A contact force in a cubic potential

A particle on the line has H = −d²/dx² − δ(x) + V with V = 4|x|³ (ħ²/2m = 1). Enclose its lowest energy E₀.

Bounds are rounded outwards (lower ones down, upper ones up). Gaps and percentages come from the rounded numbers as printed.

The ground state is even, so work on x > 0. The energy is ∫(ψ′² + Vψ²) − (1/2)ψ(0)². Completing the square with any W gives ∫((ψ′ + Wψ)² + Uψ²), with U = V + W′ − W², plus a boundary term. The boundary term is (W(0) − 1/2)ψ(0)², so W(0) = 1/2 gives E₀ ≥ inf U.

For W = 1/2, U = 4x³ − 1/4, and
  U + 1/4 = 4x³ ≥ 0
so E₀ ≥ −1/4 = −0.25.

With W = 1/2 + ax, inf U is largest near a = 1.22. For W = 1/2 + x, U = 4x³ + 1 − (x² + x + 1/4), and
  U − 5/12 = 4x³ − x² − x + 1/3 = 4x(x − 1/2)² + 3(x − 1/3)² ≥ 0
so E₀ ≥ 5/12 > 0.41.

Upper bound. In this form of the energy a trial state needs no condition at 0. Take ψ = (1 + 5x/2)φ with φ = e^(−5x/2), so that ψ′/φ = −25x/4. Averaging over the normalized φ², ⟨xⁿ⁺¹⟩/⟨xⁿ⟩ = (n + 1)/5, so ⟨x⟩ = 1/5, ⟨x²⟩ = 2/25, ⟨x³⟩ = 6/125, ⟨x⁴⟩ = 24/625 and ⟨x⁵⟩ = 24/625. Then
  norm = ⟨25x²/4 + 5x + 1⟩ = 1/2 + 1 + 1 = 5/2
  kinetic = ⟨625x²/16⟩ = 25/8
  potential = ⟨25x⁵ + 20x⁴ + 4x³⟩ = 24/25 + 96/125 + 24/125 = 48/25
Also ψ(0)²/∫φ² = 5, so E₀ ≤ (25/8 + 48/25 − 5/2)/(5/2) = 509/500 < 1.02.

Take ψ = (1 + 7x/2 + 8x²)φ with φ = e^(−4x), so that ψ′/φ = −32x² + 2x − 1/2. Averaging over the normalized φ², ⟨xⁿ⁺¹⟩/⟨xⁿ⟩ = (n + 1)/8, so ⟨x⟩ = 1/8, ⟨x²⟩ = 1/32, ⟨x³⟩ = 3/256, ⟨x⁴⟩ = 3/512, ⟨x⁵⟩ = 15/4096, ⟨x⁶⟩ = 45/16384 and ⟨x⁷⟩ = 315/131072. Then
  norm = ⟨64x⁴ + 56x³ + 113x²/4 + 7x + 1⟩ = 3/8 + 21/32 + 113/128 + 7/8 + 1 = 485/128
  kinetic = ⟨1024x⁴ − 128x³ + 36x² − 2x + 1/4⟩ = 6 − 3/2 + 9/8 − 1/4 + 1/4 = 45/8
  potential = ⟨256x⁷ + 224x⁶ + 113x⁵ + 28x⁴ + 4x³⟩ = 315/512 + 315/512 + 1695/4096 + 21/128 + 3/64 = 7599/4096
Also ψ(0)²/∫φ² = 8, so E₀ ≤ (45/8 + 7599/4096 − 4)/(485/128) = 2851/3104 < 0.92.

So 0.41 ≤ E₀ ≤ 0.92, a gap of 46% of the height above the sum of min V and the bare contact level (1.12). Numerically (uncertified) E₀ ≈ 0.870. On the same scale the lower bounds −0.25 and 0.41 miss it by 100% and 41%, and the upper bounds 1.02 and 0.92 by 13% and 4.5%.